Quantum free energy of a cubic–quartic well at T = 1

With ħ and Boltzmann's constant 1, H = p²/2 + V on the whole line, and V = x⁴ + 2x³ + (5/4)x². Bound F = −T ln Z, where Z = tr e^(−H/T).

Bounds are rounded outwards (lower ones down, upper ones up), and the gaps between them come from the printed numbers, unless stated otherwise.

Take a Gaussian state centred at −4/9 with variances 1/3 in x and 4/3 in p. By Wick, ⟨x⁴⟩ ≈ 0.76741, ⟨x³⟩ ≈ −0.532236 and ⟨x²⟩ ≈ 0.53086, so ⟨H⟩ ≈ 0.66667 + 0.76741 − 1.06447 + 0.66358 ≈ 1.03319. The variances' product is (n + ½)² = 4/9, and that Bose occupation n gives the entropy S = (n + 1)ln(n + 1) − n ln n ≈ 0.47847. Any state has ⟨H⟩ − TS ≥ F (Gibbs–Bogoliubov), so F ≤ 0.5548.

Oscillator states |n⟩ of frequency 2 about −2/5 have ⟨H⟩ = (3/8)n² + (32/25)n + 461/625, whose lowest values are 0.738, 2.393, 4.798, 7.953, 11.858. By Peierls's inequality their Boltzmann factors sum to at most Z, so all those with n ≤ 39 together give F ≤ 0.5478.

From below, V = (11/12)x² + (2/3)x − 1/9 + P with P = (x² + x − 1/3)² ≥ 0. Dropping P lowers every level, and leaves a harmonic well with floor −23/99 at −4/11 and ω² = 11/6. The floor plus T ln(2 sinh(ω/2T)), about −0.2323232 + 0.3783226, gives F ≥ 0.1459.

Golden–Thompson, tr e^(A+B) ≤ tr e^A e^B, puts F above its classical value: Z ≤ √(T/2π) ∫e^(−V/T). The first factor is 0.39894, and interval arithmetic puts the integral at most 1.7692, so F ≥ 0.3484. Keeping ω²(x + 1/3)²/2 with the kinetic energy, for ω = 5/3, Mehler's kernel gives Z ≤ √(ω/(2π sinh(ω/T))) ∫exp((κ(x + 1/3)² − V)/T) with κ = ω²/2 − Tω tanh(ω/2T) ≈ 0.2518. The first factor is 0.32235, and with κ unrounded the integral is at most 1.9564, so F ≥ 0.4610.

Jensen's inequality for paths about their centroid (Feynman–Hibbs) smears V with variance 1/(12T) = 1/12 into x⁴ + 2x³ + (7/4)x² + (1/2)x + 1/8. The same formula then bounds Z from below, with an integral of at least 1.4903, so F ≤ 0.5200. Binding paths to their centroid with frequency ω = 2 (Feynman–Kleinert) cuts the variance to v = (T/ω²)(u coth u − 1) ≈ 0.07826, where u = ω/2T, and adds T ln(sinh u/u) − ω²v/2 ≈ 0.00492. The potential is then about x⁴ + 2x³ + 1.720x² + 0.4696x + 0.1211. Unrounded, it gives an integral of at least 1.49893, so F ≤ 0.5142.

Another split, picked for its gap in a larger basis, is V = (17/4)x² + 4x − 4 + P with P = (x² + x − 2)². Now keep P, and let Π project on the harmonic well's lowest states. The levels of ΠHΠ bound F from above. Replacing P by the smaller PΠ(ΠPΠ)⁻¹ΠP (Bazley–Fox) bounds it from below, and changes only finitely many harmonic levels, so the rest sum exactly. Gaps are relative to the estimated mean energy above V's minimum, Δ ≈ 1.05.
states | F ≥ | F ≤ | gap/Δ | time
2 | 0.276 | 0.726 | 43% | <0.01 s
4 | 0.5072 | 0.5165 | 0.89% | <0.01 s
6 | 0.5088 | 0.5106 | 0.17% | <0.01 s
8 | 0.50913 | 0.50924 | 0.010% | <0.01 s
12 | 0.5091429 | 0.5091443 | 0.00013% | <0.01 s
16 | 0.5091431 | 0.5091432 | 9.5×10⁻⁶% | <0.01 s
With 8 states the first levels lie in [0.7071, 0.7072], [2.3354, 2.3356], [4.569, 4.574], [7.147, 7.151], [9.97, 10.12]. With the first split, 12 states would leave an unrounded gap of 0.048% of Δ.

These are the bounds on F over a range of temperatures, with each simple method's parameters chosen anew.
T | harmonic: F ≥ | classical: F ≥ | Mehler: F ≥ | 16 states | Gaussian: F ≤ | Peierls: F ≤ | Hibbs: F ≤ | Kleinert: F ≤
4 | −3.888 | −2.917 | −2.859 | [−2.834, −2.833] | −2.623 | −2.712 | −2.832 | −2.832
2 | −0.869 | −0.399 | −0.318 | [−0.283, −0.282] | −0.179 | −0.212 | −0.279 | −0.280
1 | 0.145 | 0.348 | 0.461 | [0.509, 0.510] | 0.555 | 0.548 | 0.520 | 0.515
1/2 | 0.421 | 0.465 | 0.626 | [0.688, 0.689] | 0.712 | 0.711 | 0.727 | 0.700
1/4 | 0.464 | 0.393 | 0.619 | [0.706, 0.707] | 0.726 | 0.727 | 0.883 | 0.724